Gap of a frustration-free condensate with 3 modes

N bosons with annihilators a, b, c have the Hamiltonian H/N, where H = B₁†B₁ + 2B₂†B₂ + 2B₃†B₃ + 3B₄†B₄ + 3B₅†B₅ and
B₁ = a² − c²
B₂ = ab − ac
B₃ = ab − b²
B₄ = ac − bc
B₅ = b² − c²
Bound the least nonzero level Δ as N → ∞.

All bounds are rounded outwards (lower ones down, upper ones up). The percentage width comes from the printed bounds.

H is a sum of positive terms hᵢⱼ, one for each pair of particles. On monomials in the creation operators it acts by differentiation, and is an integer matrix. Two particles: H = [[2,0,0,0,0,−2], [0,4,−2,−4,0,0], [0,−2,5,0,−3,0], [0,−2,0,10,0,−6], [0,0,−3,0,3,0], [−2,0,0,−6,0,8]] on a²,ab,ac,b²,bc,c². So a pair term has norm at most 125/8.

Upper bounds. A condensate φ on which every B vanishes has zero energy. Move one boson to an eigenvector of the weighted sum of ∇B∇Bᵀ/|φ|². That state is an eigenstate of H/N up to an error of order 1/√N, so each nonzero eigenvalue x is at least Δ. For example, by amplitudes a:b:c,
1:1:1 has [[9,−5,−4], [−5,19,−14], [−4,−14,18]]/3, x(3x² − 46x + 146) = 0, so Δ ≤ (23 − √91)/3 ≤ 4.48687.

Lower bounds. H² sums products of pair terms that coincide (≥ 0), share one particle (T) or are disjoint (R ≥ 0). If T + tR ≥ κH for n particles and some fixed t, averaging over the n-subsets of N particles gives T + tR(n − 3)/(N − 3) ≥ κH(N − 2)/(n − 2). For large N the left side is at most H², so Δ ≥ κ/(n − 2). For n = 3, κ is the least generalized eigenvalue away from the zero mode. On the class of connected states on which H acts:
a³,a²b,a²c,ab²,abc,ac²,b³,b²c,bc²,c³: H = [[6,0,0,0,0,−2,0,0,0,0], [0,10,−4,−4,0,0,0,0,−2,0], [0,−4,12,0,−3,0,0,0,0,−6], [0,−4,0,18,−2,−6,−12,0,0,0], [0,0,−6,−4,12,−4,0,−10,0,0], [−6,0,0,−6,−2,18,0,0,−6,0], [0,0,0,−4,0,0,30,0,−6,0], [0,0,0,0,−5,0,0,16,0,−18], [0,−2,0,0,0,−6,−18,0,14,0], [0,0,−2,0,0,0,0,−6,0,24]], T = [[24,0,0,0,4,−28,0,0,12,0], [0,72,−52,−56,14,12,48,0,−28,24], [0,−52,106,20,−48,12,0,54,8,−156], [0,−56,20,232,−30,−100,−408,8,92,0], [24,28,−96,−60,144,−60,24,−176,12,144], [−84,12,12,−100,−30,236,180,12,−144,0], [0,16,0,−136,4,60,624,0,−156,0], [0,0,54,8,−88,12,0,234,0,−396], [36,−28,8,92,6,−144,−468,0,204,0], [0,8,−52,0,24,0,0,−132,0,384]], κ = 1.382
So Δ ≥ 1.38.

Lower bounds on Δ as n grows. Knabe's version uses only the n-particle gap ε and the pair term's norm, and the other columns are κ/(n − 2):
n | largest matrix | gap ε of H ≥ | Knabe (ε − 125/8)/(n − 2) | t = 0 | t = 1 | t = 100 | seconds
3 | 10 | 3.875 | none | 1.38 | 1.38 | 1.38 | 0.02
4 | 15 | 8.386 | none | 1.90 | 2.93 | 4.472 | 0.03
5 | 21 | 14.29 | none | 2.32 | 3.95 | 4.4805 | 0.03
7 | 36 | 26.21 | 2.117 | 2.63 | 4.24 | 4.4838 | 0.03
10 | 66 | 39.76 | 3.01 | 2.76 | 4.34 | 4.4851 | 0.05
15 | 136 | 62.24 | 3.58 | 2.83 | 4.399 | 4.4858 | 0.09
25 | 351 | 107.1 | 3.97 | 2.87 | 4.438 | 4.48627 | 0.7

So 4.48627 ≤ Δ ≤ 4.48687, a width of 0.013% of the upper bound. A worst state (uncertified) at n = 25, t = 100 has mean composition 35:32:33%, against 33:33:33% (100% in all before rounding) for the best condensate above.